O(5) quantum rotors on the trellis lattice

Each site of the infinite trellis lattice (the 3.3.3.4.4 tiling, of ladders joined by zigzag bonds) has a unit vector n with 5 components, whose squared angular momentum L² has levels l(l + 3). A site has 2 leg bonds, 1 rung bond and 2 zigzag bonds.
H = ½ Σ L_i² − (2/3) Σ_leg n_i·n_j − (1/3) Σ_rung n_i·n_j − (4/3) Σ_zigzag n_i·n_j.
Bound the ground-state energy per site, e.

Bounds are rounded outwards (lower ones down, upper ones up). Gaps come from the printed bounds.

Write the coupling as −(13/6)n·γn, where the matrix γ has 2/13 on leg bonds, 1/13 on rung bonds and 4/13 on zigzag bonds. Then −1 ≤ γ ≤ 1, and dropping L² gives e ≥ −13/6. Next give each bond the share |γ_ij| of its ends' kinetic energy. Its ground state is rotation invariant, and there it is |γ_ij| times the pendulum L² − (13/3) cos θ, with cos θ = n_i·n_j, which is tridiagonal on the zonal harmonics C_l, since cos θ C_l = ((l + 3)C_(l+1) + l C_(l−1))/(2l + 3). Its off-diagonal entries are negative, so putting any positive numbers in place of the C_l bounds it by the least ratio of a row's value to its C_l. Successive ratios C_l/C_(l−1) = 0.196, 0.118, 0.0906, 1, 1, … give at least −0.8496. The shares add up to ½ per site, so e ≥ −0.425.

Completing a square gives L_i² ≥ div F_i − F_i² for any tangent field F_i. For a matrix B = b(γ), let F_i be the part of (Bn)_i tangent to the sphere, and s = n_i·(Bn)_i. Then L_i² ≥ 4(B_ii − s) + s² − (Bn)_i², and s² − 4s ≥ −4. What is left of H is a quadratic form in unit vectors, which its extreme eigenvalue bounds, so
e ≥ 2 tr b − 2 − ½ max(b² + (13/3)γ),
with the trace taken per site and the maximum over −1 ≤ γ ≤ 1. Closed walks, with steps u = 2/13, v = 1/13 and w = 4/13, give tr γ² = 2u² + v² + 2w² = 41/169, tr γ³ = 6uw² = 192/2197, tr γ⁴ = 6u⁴ + 12u²v² + 24u²w² + v⁴ + 8v²w² + 6w⁴ ≈ 0.117 and tr γ⁵ = 60u³w² + 40uv²w² + 40uw⁴ ≈ 0.0793, while tr γ = 0.
b = 2.357 − 0.919γ has tr b = 2.357 and b² + (13/3)γ = 5.555449 + (1751/1500000)γ + 0.844561γ² ≤ 6.4012, so e ≥ −0.487.
b = 2.329 − 0.986γ − 0.282γ² has tr b ≈ 2.26059 and b² + (13/3)γ = 5.424241 − (194591/750000)γ − 0.34136γ² + 0.556104γ³ + 0.079524γ⁴ ≤ 5.4595, so e ≥ −0.209.
b = 2.313 − 0.95γ − 0.252γ² − 0.101γ³ has tr b ≈ 2.24304 and b² + (13/3)γ = 5.349969 − (1841/30000)γ − 0.263252γ² + 0.011574γ³ + 0.255404γ⁴ + 0.050904γ⁵ + 0.010201γ⁶ ≤ 5.3536, so e ≥ −0.191.
The spherical model's b = √(13/3 + 0.772 − (13/3)γ) has tr b ≥ 2.1915 by Gauss quadrature, so e ≥ −0.170.

From above, independent rotors with |ψ|² = exp(κ cos θ) have ⟨cos θ⟩ = m(κ) = I_(5/2)(κ)/I_(3/2)(κ) and energy ½κm − (13/6)m². No κ that was tried goes below 0. Let h = (13/3)γn. The Jastrow state |ψ|² = exp(½β Σ n·h) has, by parts, the energy (½β − ½)⟨n·h⟩. Take β = 0.45. Given the neighbours, n·h has the mean |h|m(β|h|). As m(x)/x falls, |h| ≤ 13/3, and ⟨h²⟩ ≥ 41/9 by Griffiths' inequality, ⟨n·h⟩ ≥ (41/39)m(1.95) ≥ 0.3718, and e ≤ −0.102. Let |ψ|² be the distribution of the directions of Gaussian vectors, each component with covariance R = (13/3 + 1.9 − (13/3)γ)^(−1/2). Their correlation ρ ≥ 0.08721, 0.03266 and 0.1419 across bonds gives ⟨n_i·n_j⟩ = (128/(45π))ρ ₂F₁(½, ½; 7/2; ρ²) ≥ 0.07900, 0.02957 and 0.1286. The kinetic energy is ⅛ of the Fisher information under rotations, which forgetting the lengths can't raise. So it is at most (5/2)(R_ii (R⁻¹)_ii − 1) ≤ 0.1223, and e ≤ 0.1223 − 2/3 × 0.07900 − 1/6 × 0.02957 − 4/3 × 0.1286 ≤ −0.106.

The table collects the lower bounds, by the degree of b. Gaps to −0.106 are relative to the best trial state's |e|, 0.106.
method | e ≥ | gap | seconds
single bonds | −0.425 | 301% | –
degree 1 | −0.487 | 359% | 0.004
degree 2 | −0.209 | 97% | 0.003
degree 3 | −0.191 | 80% | 0.004
degree 5 | −0.173 | 63% | 0.007
degree 8 | −0.170 | 60% | 0.02
square root | −0.170 | 60% | 0.08
So −0.170 ≤ e ≤ −0.106. Second-order perturbation theory gives −(4/9 + 1/2 × 1/9 + 16/9)/20 ≈ −0.114, which isn't excluded. Spin waves give −13/6 + 2 × 1.978 ≈ 1.79, above a trial state.

With the coupling scaled, and the better lower bound's gap relative to the size of the upper bound:
factor | e ≥ (bonds) | e ≥ (square root) | e ≤ | state | gap
1/8 | −0.00735 | −0.00228 | −0.00177 | Jastrow | 29%
1/4 | −0.02916 | −0.00935 | −0.00705 | Jastrow | 33%
1/2 | −0.1152 | −0.0392 | −0.0275 | Jastrow | 43%
2 | −1.405 | −0.738 | −0.472 | Gaussian | 56%
4 | −4.03 | −2.76 | −2.15 | product | 28%
16 | −24.16 | −20.84 | −19.78 | product | 5.4%